Bounds along a uniform stretch of CH₂⁶⁺ (isosceles triangle with apex angle 90°)

Two electrons move in the continuum around fixed nuclei: H(1) and H(2) are each a distance R from C, at an angle of 90°. In atomic units Ĥ = h₁ + h₂ + 1/r₁₂ + 12.7071…/R, with h = −∇²/2 − 1/r_H(1) − 6/r_C − 1/r_H(2), and the last term of Ĥ is the Coulomb energy among the centres. The point group is C2v, with H(1) at (0, 0.71, −0.53)R, C at (0, 0, 0.18)R and H(2) at (0, −0.71, −0.53)R. Enclose the lowest singlet and triplet at R = 0.6, 1 and 1.5, and the two-electron levels between those sizes.

Bounds are rounded outwards (lower ones down, upper ones up), with a²L rounded down and the tangents' coefficients up. Gaps come from the printed numbers.

Certified lower bounds on the lowest few levels of h are:

R | 1a₁ | 2a₁ | 1b₂ | 1b₁
0.6 | −21.354 | −7.893 | −7.512 | −6.881
1 | −20.007 | −7.048 | −6.643 | −6.237
1.5 | −19.339 | −6.195 | −5.923 | −5.751

The electrons' repulsion is positive, so filling those levels gives a lower bound, called bare. Bazley's bound restores part of the repulsion, by the Cauchy–Schwarz inequality 1/r₁₂ ≥ (Q r₁₂ Q)⁻¹ on a set Q of orbital pairs. Correlated Gaussians give the upper bound. If that lies below Bazley's bound ρ on the next level of the same symmetry (or a later one, if several are treated together), their residual, weighted by the inverse kinetic energy, gives a third lower bound (Temple and Lehmann). The lowest singlet has no node and so is totally symmetric, while for other spins the lower bounds are taken over every symmetry and Gaussians are tried in the likeliest. The leading configurations' weights are uncertified. These first tables omit the Coulomb energy among the centres, and give in brackets the gap to the upper bound as a share of the trial function's mean electron repulsion W.

R | lowest singlet found | W | bare | Bazley | ρ | best enclosure
0.6 | ¹A₁ (1a₁)² 99% | 3.443 | −42.708 | −39.352 (7.2%) | −27.59 | [−39.1048135, −39.1047872] (0.00076%)
1 | ¹A₁ (1a₁)² 99% | 3.436 | −40.014 | −36.666 (7.3%) | −25.668 | [−36.4157899, −36.4157765] (0.00039%)
1.5 | ¹A₁ (1a₁)² 99% | 3.438 | −38.678 | −35.319 (7.1%) | −22.101 (above three levels) | [−35.074783, −35.074753] (0.00087%)

R | lowest triplet found | W | bare | Bazley | ρ | best enclosure
0.6 | ³A₁ 1a₁ 2a₁ 98% | 1.373 | −29.247 | −27.837 (1.5%) | −26.483 | [−27.816728, −27.816148] (0.042%)
1 | ³A₁ 1a₁ 2a₁ 98% | 1.179 | −27.055 | −25.832 (1.1%) | −24.695 | [−25.819856, −25.819240] (0.052%)
1.5 | ³A₁ 1a₁ 2a₁ 96% | 1.068 | −25.534 | −24.403 (1.2%) | −23.688 | [−24.391387, −24.390566] (0.077%)

R | triplet − singlet with Bazley's bounds | with the best
0.6 | [11.2677872, 11.535852] | [11.2880592, 11.2886655]
1 | [10.5837765, 10.846760] | [10.5959205, 10.5965499]
1.5 | [10.671753, 10.928434] | [10.683366, 10.684217]

Scaling lengths by R turns R²Ĥ into a kinetic energy plus R times a fixed potential, so for the total energy R²E is concave. At each size a, adding the centres' unrounded energy gives totals L ≤ E ≤ U. Chords of a²L bound R²E from below, and the trial function, of kinetic energy T, gives the tangent a²T + a(U − T)R from above. U is raised by 0.0001, which covers the rounding of T for R ≥ a/2.

a | singlet [L, U] | T | a²L | tangent | halfway to the next size
0.6 | [−17.9264, −17.9261] | 32.4662 | −6.4536 | 11.6879 − 30.2353R | E(0.8) ∈ [−23.6, −19.5]
1 | [−23.7087, −23.7085] | 32.3792 | −23.7087 | 32.3792 − 56.0877R | E(1.25) ∈ [−26.8, −24.1]
1.5 | [−26.6034, −26.6032] | 32.4005 | −59.8577 | 72.9012 − 88.5055R | —

a | triplet [L, U] | T | a²L | tangent | halfway to the next size
0.6 | [−6.6383, −6.6375] | 23.7924 | −2.3898 | 8.5653 − 18.2579R | E(0.8) ∈ [−12.2, −9.5]
1 | [−13.1128, −13.1120] | 22.0435 | −13.1128 | 22.0435 − 35.1555R | E(1.25) ∈ [−15.7, −14.0]
1.5 | [−15.9200, −15.9190] | 21.2132 | −35.8200 | 47.7297 − 55.6983R | —